A sum of squares for two coupled anharmonic coordinates

(a) A particle in two dimensions has H = −∇² + V with V = 4x⁴ + 4y⁴ − 4x²y + 2xy + y²/4 (ħ²/2m = 1). E₀ is its lowest energy. Enclose E₀ between a sum of squares and a Gaussian.
(b) As in (a), with V = 4x⁴ + 4y⁴ − 4x²y + 2xy + y²/2.
(c) As in (a), with V = 4x⁴ + 4y⁴ − 4x²y + 2xy + 4y².

Bounds are rounded outwards (lower ones down, upper ones up). Gaps and percentages come from the rounded numbers as printed.

(a) For any real vector field W, H = ΣAᵢ†Aᵢ + U with Aᵢ = ∂ᵢ + Wᵢ and U = V + div W − |W|². So E₀ ≥ min U.

W = (x, y) has div W = 2 and |W|² = x² + y², so
  U = 4x⁴ + 4y⁴ − 4x²y − x² + 2xy − 3y²/4 + 2
    = 4(x² − 3y²/8 − y/4 − 1/4)² + (55/16)(y² − 6y/55 − 4/11)² + 3(xy − x/3 + 1/3)² + (2/3)(x + 1/2)² + (39/55)(y − 85/156)² + 365/624
and E₀ ≥ 365/624 > 0.58.

W = (4x/3 + y/3, x/3 + 5y/3 − 1/3) has div W = 3 and |W|² = 17x²/9 + 2xy + 26y²/9 − 2x/9 − 10y/9 + 1/9, so
  U = 4x⁴ + 4y⁴ − 4x²y − 17x²/9 − 95y²/36 + 2x/9 + 10y/9 + 26/9
    = 4(x² − y²/12 − 5y/12 − 5/18)² + (143/36)(y² − 6x/143 − 5y/143 − 413/858)² + (2/3)(xy − x/2 + y/4)² + (137/858)(x + 133y/274 + 53/274)² + (91/411)(y + 53/1092)² + 3611/2184
and E₀ ≥ 3611/2184 > 1.65.

W = (11x/8 + y/4 + 1/8, −9x²/8 + x/4 + 7y/4 + 1/80) has div W = 25/8 and |W|² = 81x⁴/64 − 9x³/16 − 63x²y/16 + 77x²/40 + 25xy/16 + 25y²/8 + 7x/20 + 17y/160 + 101/6400, so
  U = 175x⁴/64 + 4y⁴ + 9x³/16 − x²y/16 − 77x²/40 + 7xy/16 − 23y²/8 − 7x/20 − 17y/160 + 19899/6400
    = (175/64)(x² − 8y²/175 + 18x/175 − 2y/175 − 348/875)² + (699/175)(y² + 3x/932 − y/2796 − 452/1165)² + (1/4)(xy + 3/8)² + (103/466)(x + 239y/412 − 271/1030)² + (497/9888)(y − 3201/4970)² + 199211/99400
and E₀ ≥ 199211/99400 > 2.00.

Upper bound. Let ψ² be Gaussian with covariance C = [[α, κ], [κ, β]] and mean (x₀, y₀), so that its kinetic energy is tr C⁻¹/4. Here ⟨V⟩ = 4x₀⁴ + 24x₀²α + 12α² + 4y₀⁴ + 24y₀²β + 12β² − 4x₀²y₀ − 8x₀κ − 4y₀α + 2x₀y₀ + 2κ + y₀²/4 + β/4. With α = 1/4, β = 1/4, κ = −1/40, x₀ = −1/20 and y₀ = 1/16, E₀ ≤ (100/99 + 100/99) + (30601/40000 + 12673/16384 − 117/1600 − 9/160 + 65/1024) < 3.50.

So 2.00 ≤ E₀ ≤ 3.50, a gap of 39% of the zero-point energy (3.82). Numerically (uncertified) E₀ ≈ 3.325. On the same scale the lower bounds 0.58, 1.65 and 2.00 miss it by 72%, 44% and 35%, and the upper by 4.6%.

(b) W = (x, y) has div W = 2 and |W|² = x² + y², so
  U = 4x⁴ + 4y⁴ − 4x²y − x² + 2xy − y²/2 + 2
    = 4(x² − 3y²/8 − y/4 − 1/4)² + (55/16)(y² − 6y/55 − 18/55)² + 3(xy − x/3 + 1/3)² + (2/3)(x + 1/2)² + (39/55)(y − 41/78)² + 107/156
and E₀ ≥ 107/156 > 0.68.

W = (4x/3 + y/3, x/3 + 5y/3 − 1/3) has div W = 3 and |W|² = 17x²/9 + 2xy + 26y²/9 − 2x/9 − 10y/9 + 1/9, so
  U = 4x⁴ + 4y⁴ − 4x²y − 17x²/9 − 43y²/18 + 2x/9 + 10y/9 + 26/9
    = 4(x² − y²/12 − 5y/12 − 5/18)² + (143/36)(y² − 6x/143 − 5y/143 − 193/429)² + (2/3)(xy − x/2 + y/4)² + (137/858)(x + 133y/274 + 31/137)² + (91/411)(y + 31/546)² + 965/546
and E₀ ≥ 965/546 > 1.76.

W = (3x/2 + y/4 + 1/8, −x² + x/4 + 7y/4 − 1/40) has div W = 13/4 and |W|² = x⁴ − x³/2 − 7x²y/2 + 189x²/80 + 13xy/8 + 25y²/8 + 29x/80 − y/40 + 13/800, so
  U = 3x⁴ + 4y⁴ + x³/2 − x²y/2 − 189x²/80 + 3xy/8 − 21y²/8 − 29x/80 + y/40 + 2587/800
    = 3(x² − y²/12 + x/12 − y/24 − 199/480)² + (191/48)(y² + x/191 − y/382 − 2839/7640)² + (1/2)(xy − x/4 + 3/8)² + (445/6112)(x + 64y/445 − 281/890)² + (421/3560)(y − 142/421)² + 139949/67360
and E₀ ≥ 139949/67360 > 2.07.

Upper bound. Here ⟨V⟩ = 4x₀⁴ + 24x₀²α + 12α² + 4y₀⁴ + 24y₀²β + 12β² − 4x₀²y₀ − 8x₀κ − 4y₀α + 2x₀y₀ + 2κ + y₀²/2 + β/2. With α = 5/24, β = 5/24, κ = −1/48, x₀ = −1/24 and y₀ = 1/12, E₀ ≤ (40/33 + 40/33) + (43921/82944 + 2881/5184 − 133/1728 − 7/144 + 31/288) < 3.50.

So 2.07 ≤ E₀ ≤ 3.50, a gap of 38% of the zero-point energy (3.81). Numerically (uncertified) E₀ ≈ 3.384. On the same scale the lower bounds 0.68, 1.76 and 2.07 miss it by 71%, 43% and 34%, and the upper by 3.0%.

(c) W = (x, y) has div W = 2 and |W|² = x² + y², so
  U = 4x⁴ + 4y⁴ − 4x²y − x² + 2xy + 3y² + 2
    = 4(x² − y²/4 − y/4 − 1/4)² + (15/4)(y² + 2x/15 − y/15 − 1/15)² + 2(xy − x/2 − y/4)² + (13/30)(x + 47y/26 + 1/13)² + (31/26)(y − 17/62)² + 407/248
and E₀ ≥ 407/248 > 1.64.

W = (x, 2y) has div W = 3 and |W|² = x² + 4y², so
  U = 4x⁴ + 4y⁴ − 4x²y − x² + 2xy + 3
    = 4(x² − y²/4 − 3y/8 − 1/4)² + (15/4)(y² − y/10 − 1/3)² + 2(xy − x/4 + 1/4)² + (7/8)(x + 4y/7 + 1/7)² + (39/35)(y − 20/39)² + 74/39
and E₀ ≥ 74/39 > 1.89.

W = (3x/2 + y/4 + 1/40, x/4 + 9y/4 − 1/4) has div W = 15/4 and |W|² = 37x²/16 + 15xy/8 + 41y²/8 − x/20 − 89y/80 + 101/1600, so
  U = 4x⁴ + 4y⁴ − 4x²y − 37x²/16 + xy/8 − 9y²/8 + x/20 + 89y/80 + 5899/1600
    = 4(x² − y²/16 − 15y/32 − 41/128)² + (255/64)(y² − y/34 − 39/136)² + (1/2)(xy − x/4 + 1/8)² + (7/32)(x + 13/70)² + (2/17)(y − 53/80)² + 64553/22400
and E₀ ≥ 64553/22400 > 2.88.

Upper bound. Here ⟨V⟩ = 4x₀⁴ + 24x₀²α + 12α² + 4y₀⁴ + 24y₀²β + 12β² − 4x₀²y₀ − 8x₀κ − 4y₀α + 2x₀y₀ + 2κ + 4y₀² + 4β. With α = 1/4, β = 1/6, κ = −1/60, x₀ = −1/40 and y₀ = 1/15, E₀ ≤ (150/149 + 225/149) + (482401/640000 + 17779/50625 − 421/6000 − 11/300 + 154/225) < 4.20.

So 2.88 ≤ E₀ ≤ 4.20, a gap of 32% of the zero-point energy (4.13). Numerically (uncertified) E₀ ≈ 4.104. On the same scale the lower bounds 1.64, 1.89 and 2.88 miss it by 60%, 54% and 30%, and the upper by 2.3%.